He in a trap: a lower bound from the local energy, built term by term

Electrons 1 and 2 move around a fixed nucleus of charge 2. Their distances from it are a and b, and from each other u, and ∇ acts on the coordinates of both. A harmonic trap of frequency 0.25 pulls both towards the nucleus. E is the ground-state energy. In atomic units
  H = −∇²/2 + V, with V = −2/a − 2/b + 1/u + a²/32 + b²/32.
A large variational calculation gives E ≈ −2.83307 (computed). The task is to prove a lower bound without a basis set.

The configurations are |a − b| ≤ u ≤ a + b. The cosines of the triangle's angles at 1, 2 and the nucleus are c₁ = (a² + u² − b²)/(2au), c₂ = (b² + u² − a²)/(2bu) and c = (a² + b² − u²)/(2ab). The lowest state is unique and has no nodes, so it is a function of a, b and u that is symmetric in a and b. With Δ = ∇²,
  |∇a|² = 1, |∇b|² = 1, |∇u|² = 2, ∇a·∇b = 0, ∇a·∇u = c₁, ∇b·∇u = c₂, Δa = 2/a, Δb = 2/b, Δu = 4/u.

The local energy of φ = exp(−S) is
  W = Hφ/φ = V + ΔS/2 − |∇S|²/2.
For any state ψ of this form, integration by parts gives ⟨ψ|H − W|ψ⟩ = ∫|∇ψ − ψ∇φ/φ|²/2 ≥ 0, so E ≥ inf W (Barta's inequality). Here S must be finite inside the region. It may have cusps, but no kink across a surface, which would add a delta function to W. W is concave in the coefficients of S, so optimizing them is a convex problem with one constraint for each configuration, and only a few constraints are active. Adding a multiple of f to S changes W at the rate Δf/2 − ∇S·∇f. It can raise the best bound by at most its coefficient times the sum of these rates, weighted by the active constraints' Lagrange multipliers. Limits are for ε → 0⁺. Where W diverges, the constraint is that its leading coefficient is not negative, and the rates are those of that coefficient. The rates use the printed coefficients. Multipliers and optimized values are only computed. The multipliers add up to 1, apart from those where W diverges, and negligible ones are left out. “Proved” means that W ≥ the bound, with its denominators cleared, was verified rigorously for all configurations by Bernstein subdivision. Proved bounds are rounded down, and the gaps and their percentages come from the bounds and E as printed.

Start with S = α(a + b) + βu + γ(a² + b²), for which
  W = (α − 2)/a + (α − 2)/b + (2β + 1)/u + 6γ − β² + a²/32 + b²/32 − (α + 2γa)²/2 − (α + 2γb)²/2 − βc₁(α + 2γa) − βc₂(α + 2γb).
With γ = −0.1, β = −0.08 and α = 2.05, E ≥ −3.2 is proved, which leaves a gap of 0.37 to the computed E.
At the optimum, the active constraints are:
  (1) a = 1.63, b = 0.25, u = 1.38 (in line on the same side of the nucleus): multiplier 0.55
  (2) a = 0.77, b = 0.77, u = 1.54 (in line on opposite sides of the nucleus): multiplier 0.45
Constraint (1) lies on a = b + ℓ, u = ℓ for some ℓ, where
  W = (α − 2)/b + (2β + 1)/ℓ + (b + ℓ)²/32 + 6γ + b²/32 + (α − 2)/(b + ℓ) − (α + β + 2γ(b + ℓ))²/2 − (α − β + 2γb)²/2.

Each new term comes from a scan of simple ones, with constants sized from the variational wave function. Every candidate in turn is added, with all the coefficients roughly optimized, and one is picked by how much of the gap it closes, with a penalty for a long Δf. The other candidates shown are sampled afterwards, favouring those that gain, but leaving out any that beat it or nearly tie. Pairs of the candidates shown are tried too, though some may be skipped. A pair is kept only if it looks clearly better than those tried that include the term picked and have no tiny coefficient. The search also tries dropping a term that it added earlier, or changing any constant in it. These tries are reported only when they are adopted.

Round 1. About 120 candidates are tried for a term δf, including these:
  f = (a − u)²/(2 + a + u) + (b − u)²/(2 + b + u).
  f = b²/(2 + a + u) + a²/(2 + b + u).
  f = (a − b)²/(1 + u)², Δf = 4(a − b)/(a(1 + u)²) − 4(a − b)/(b(1 + u)²) + 4/(1 + u)² − 8(a − b)²/(u(1 + u)³) + 8(a − b)(c₂ − c₁)/(1 + u)³ + 12(a − b)²/(1 + u)⁴.
  f = b²/(5 + a + u) + a²/(5 + b + u).
  f = (a − u)²/(1 + a + u) + (b − u)²/(1 + b + u).
With all the coefficients optimized again:
  f | rates at (1), (2) | weighted sum | best δ | bound
  (a − u)²/(2 + a + u) + (b − u)²/(2 + b + u) | 0.77, −0.74 | 0.091 | no gain (meaning under about 1% of what is left to gain)
  b²/(2 + a + u) + a²/(2 + b + u) | −1.2, 0.18 | −0.58 | −0.65 | −2.98
  (a − b)²/(1 + u)² | −2.1, 0.31 | −1.0 | −0.22 | −3.06
  b²/(5 + a + u) + a²/(5 + b + u) | −0.40, 0.076 | −0.19 | −1.3 | −3.02
  (a − u)²/(1 + a + u) + (b − u)²/(1 + b + u) | 0.83, −0.89 | 0.056 | no gain
Keep b²/(2 + a + u) + a²/(2 + b + u), so that S = α(a + b) + βu + γ(a² + b²) + δ(b²/(2 + a + u) + a²/(2 + b + u)).
With δ = −0.65, γ = 0.048, β = −0.21 and α = 2.003, E ≥ −2.983 is proved, which leaves a gap of 0.15.
At the optimum, the active constraints are:
  (1) a = 1.11, b = 0.44, u = 1.12 (80° apart as seen from the nucleus): multiplier 0.85
  (2) a = 2.8, b = 1, u = 3 (92° apart as seen from the nucleus): multiplier 0.11
  (3) a = 0.77, b = 0.15, u = 0.62 (in line on the same side of the nucleus): multiplier 0.04
  (4) a = ε + ε², b = ε², u = ε (both at the nucleus, in line on the same side of the nucleus): ε²W → α − 2, multiplier 0.39

Round 2. About 110 candidates are tried for a term ηf, including these:
  f = (b − u)²/(3 + a) + (a − u)²/(3 + b).
  f = (a − b)², Δf = 12 − 4a/b − 4b/a.
  f = (a − u)²/(1 + a + u) + (b − u)²/(1 + b + u).
  f = ln(5 + u²), Δf = 12/(5 + u²) − 8u²/(5 + u²)².
  f = ln(2 + (a − u)²) + ln(2 + (b − u)²).
  f = ln(2 + u²), Δf = 12/(2 + u²) − 8u²/(2 + u²)².
With all the coefficients optimized again:
  f | rates at (1), (2), (3), (4) | weighted sum | best η | bound
  (b − u)²/(3 + a) + (a − u)²/(3 + b) | 0.82, 0.36, 0.99, 0 | 0.78 | 0.056 | −2.954
  (a − b)² | 0.64, 1.2, −3.9, 0 | 0.52 | no gain
  (a − u)²/(1 + a + u) + (b − u)²/(1 + b + u) | 1.1, 0.58, 1.6, 0 | 1.1 | 0.12 | −2.896
  ln(5 + u²) | 0.21, −0.70, 1.2, 0 | 0.15 | 0.070 | −2.974
  ln(2 + (a − u)²) + ln(2 + (b − u)²) | 1.1, 0.016, 1.4, 0 | 0.99 | 0.048 | −2.951
  ln(2 + u²) | 0.18, −0.96, 2.6, 0 | 0.15 | 0.035 | −2.977
Keep (a − u)²/(1 + a + u) + (b − u)²/(1 + b + u), so that S = α(a + b) + βu + γ(a² + b²) + δ(b²/(2 + a + u) + a²/(2 + b + u)) + η((a − u)²/(1 + a + u) + (b − u)²/(1 + b + u)).
With η = 0.12, δ = −0.7, γ = 0.04, β = −0.306 and α = 2.076, E ≥ −2.898 is proved, which leaves a gap of 0.065.
At the optimum, the active constraints are:
  (1) a = 1.13, b = 0.38, u = 1.38 (124° apart as seen from the nucleus): multiplier 0.38
  (2) a = 0.92, b = 0.29, u = 0.63 (in line on the same side of the nucleus): multiplier 0.34
  (3) a = 2.495, b = 0.475, u = 2.97 (in line on opposite sides of the nucleus): multiplier 0.28

Round 3. About 110 candidates are tried for a term ζf, including these:
  f = (a − b)²/(0.5 + u), Δf = 4(a − b)/(a(0.5 + u)) − 4(a − b)/(b(0.5 + u)) + 4/(0.5 + u) − 4(a − b)²/(u(0.5 + u)²) + 4(a − b)(c₂ − c₁)/(0.5 + u)² + 4(a − b)²/(0.5 + u)³.
  f = ab/(a + b), Δf = 2(a⁴ + b⁴)/(ab(a + b)³).
  f = (a − u)/(5 + a + u) + (b − u)/(5 + b + u).
  f = ab/(5 + a + b), Δf = 2a/(b(5 + a + b)) + 2b/(a(5 + a + b)) − 4a/(5 + a + b)² − 4b/(5 + a + b)² + 4ab/(5 + a + b)³.
  f = u²/(5 + u), Δf = 12/(5 + u) − 12u/(5 + u)² + 4u²/(5 + u)³.
  f = a²/(3 + a) + b²/(3 + b), Δf = 6/(3 + a) − 6a/(3 + a)² + 2a²/(3 + a)³ + 6/(3 + b) − 6b/(3 + b)² + 2b²/(3 + b)³.
With all the coefficients optimized again:
  f | rates at (1), (2), (3) | weighted sum | best ζ | bound
  (a − b)²/(0.5 + u) | 0.16, −2.7, 0.20 | −0.80 | −0.040 | −2.880
  ab/(a + b) | −0.0131, 0.154, −0.172 | −0.00078 | no gain
  (a − u)/(5 + a + u) + (b − u)/(5 + b + u) | 0.410, −1.03, 0.405 | −0.081 | −0.19 | −2.887
  ab/(5 + a + b) | 0.063, 0.13, −0.047 | 0.055 | 0.20 | −2.889
  u²/(5 + u) | −0.34, 1.1, −1.6 | −0.20 | −0.064 | −2.888
  a²/(3 + a) + b²/(3 + b) | 0.20, 0.43, −0.52 | 0.077 | 0.13 | −2.889
Keep (a − b)²/(0.5 + u), so that S = α(a + b) + βu + γ(a² + b²) + δ(b²/(2 + a + u) + a²/(2 + b + u)) + η((a − u)²/(1 + a + u) + (b − u)²/(1 + b + u)) + ζ(a − b)²/(0.5 + u).
With ζ = −0.04, η = 0.12, δ = −0.63, γ = 0.048, β = −0.314 and α = 2.032, E ≥ −2.882 is proved, which leaves a gap of 0.049.
At the optimum, the active constraints are:
  (1) a = 1.16, b = 0.58, u = 0.98 (58° apart as seen from the nucleus): multiplier 0.64
  (2) a = 0.88, b = 0.19, u = 1.07 (in line on opposite sides of the nucleus): multiplier 0.25
  (3) a = 3.195, b = 0.525, u = 3.72 (in line on opposite sides of the nucleus): multiplier 0.11
  (4) a = 0.7 + ε, b = ε, u = 0.7 (electron 2 at the nucleus, in line on the same side of the nucleus): εW → α − 49δ/729 − 7ζ/6 − 287η/289 − 2, multiplier 0.0053

Round 4. About 100 candidates are tried for a term κf, including these:
  f = u²/(0.5 + a + b), Δf = 12/(0.5 + a + b) − 2u²/(a(0.5 + a + b)²) − 2u²/(b(0.5 + a + b)²) − 4u(c₁ + c₂)/(0.5 + a + b)² + 4u²/(0.5 + a + b)³.
  f = 1/(2 + a + u) + 1/(2 + b + u), Δf = −2/(a(2 + a + u)²) − 4/(u(2 + a + u)²) + 2(3 + 2c₁)/(2 + a + u)³ − 2/(b(2 + b + u)²) − 4/(u(2 + b + u)²) + 2(3 + 2c₂)/(2 + b + u)³.
  f = ln(5 + u²).
  f = a²/(3 + a) + b²/(3 + b).
  f = ab/(a + b + u), Δf = 2a/(b(a + b + u)) + 2b/(a(a + b + u)) − 2a(2 + c₂)/(a + b + u)² − 4ab/(u(a + b + u)²) − 2b(2 + c₁)/(a + b + u)² + 4ab(2 + c₁ + c₂)/(a + b + u)³.
  f = ab/(a + b).
With all the coefficients optimized again:
  f | rates at (1), (2), (3), (4) | weighted sum | best κ | bound
  u²/(0.5 + a + b) | 1.84, −3.30, −4.35, −0.340 | −0.13 | −0.016 | −2.879
  1/(2 + a + u) + 1/(2 + b + u) | 0.048, 0.16, 0.17, −0.14 | 0.089 | 0.12 | −2.874
  ln(5 + u²) | 0.57, −0.31, −1.3, 0 | 0.14 | 0.089 | −2.869
  a²/(3 + a) + b²/(3 + b) | −0.083, 0.66, −0.79, 0 | 0.025 | 0.049 | −2.880
  ab/(a + b + u) | −0.37, 1.0, −0.11, 0.5 | 0.0038 | no gain
  ab/(a + b) | −0.51, 1.7, −0.31, 1 | 0.070 | 0.029 | −2.879
Keep ln(5 + u²), so that S = α(a + b) + βu + γ(a² + b²) + δ(b²/(2 + a + u) + a²/(2 + b + u)) + η((a − u)²/(1 + a + u) + (b − u)²/(1 + b + u)) + ζ(a − b)²/(0.5 + u) + κ ln(5 + u²).
With κ = 0.09, ζ = −0.06, η = 0.105, δ = −0.55, γ = 0.043, β = −0.333 and α = 2, E ≥ −2.871 is proved, which leaves a gap of 0.038.

So far, S = 2(a + b) − 0.333u + 0.043(a² + b²) − 0.55(b²/(2 + a + u) + a²/(2 + b + u)) + 0.105((a − u)²/(1 + a + u) + (b − u)²/(1 + b + u)) − 0.06(a − b)²/(0.5 + u) + 0.09 ln(5 + u²)
gives E ≥ −2.871. The gap is 10% of the first one. Optimized, all the terms give −2.869, and leaving out one that was added earlier would give:
  without b²/(2 + a + u) + a²/(2 + b + u): −2.982
  without (a − u)²/(1 + a + u) + (b − u)²/(1 + b + u): −2.967
  without (a − b)²/(0.5 + u): −2.894

The search went further. Those steps are left out, as each gained little or was not proved, but they did lead to a better bound. The best one proved is E ≥ −2.867, which leaves a gap of 0.034, and comes from
  S = 2.002(a + b) − 0.332u + 0.04(a² + b²) − 0.53(b²/(2 + a + u) + a²/(2 + b + u)) + 0.102((a − u)²/(1 + a + u) + (b − u)²/(1 + b + u)) − 0.05(a − b)²/(0.5 + u) + 0.1 ln(5 + u²) − 0.005 ln(0.5 + (a − b)²).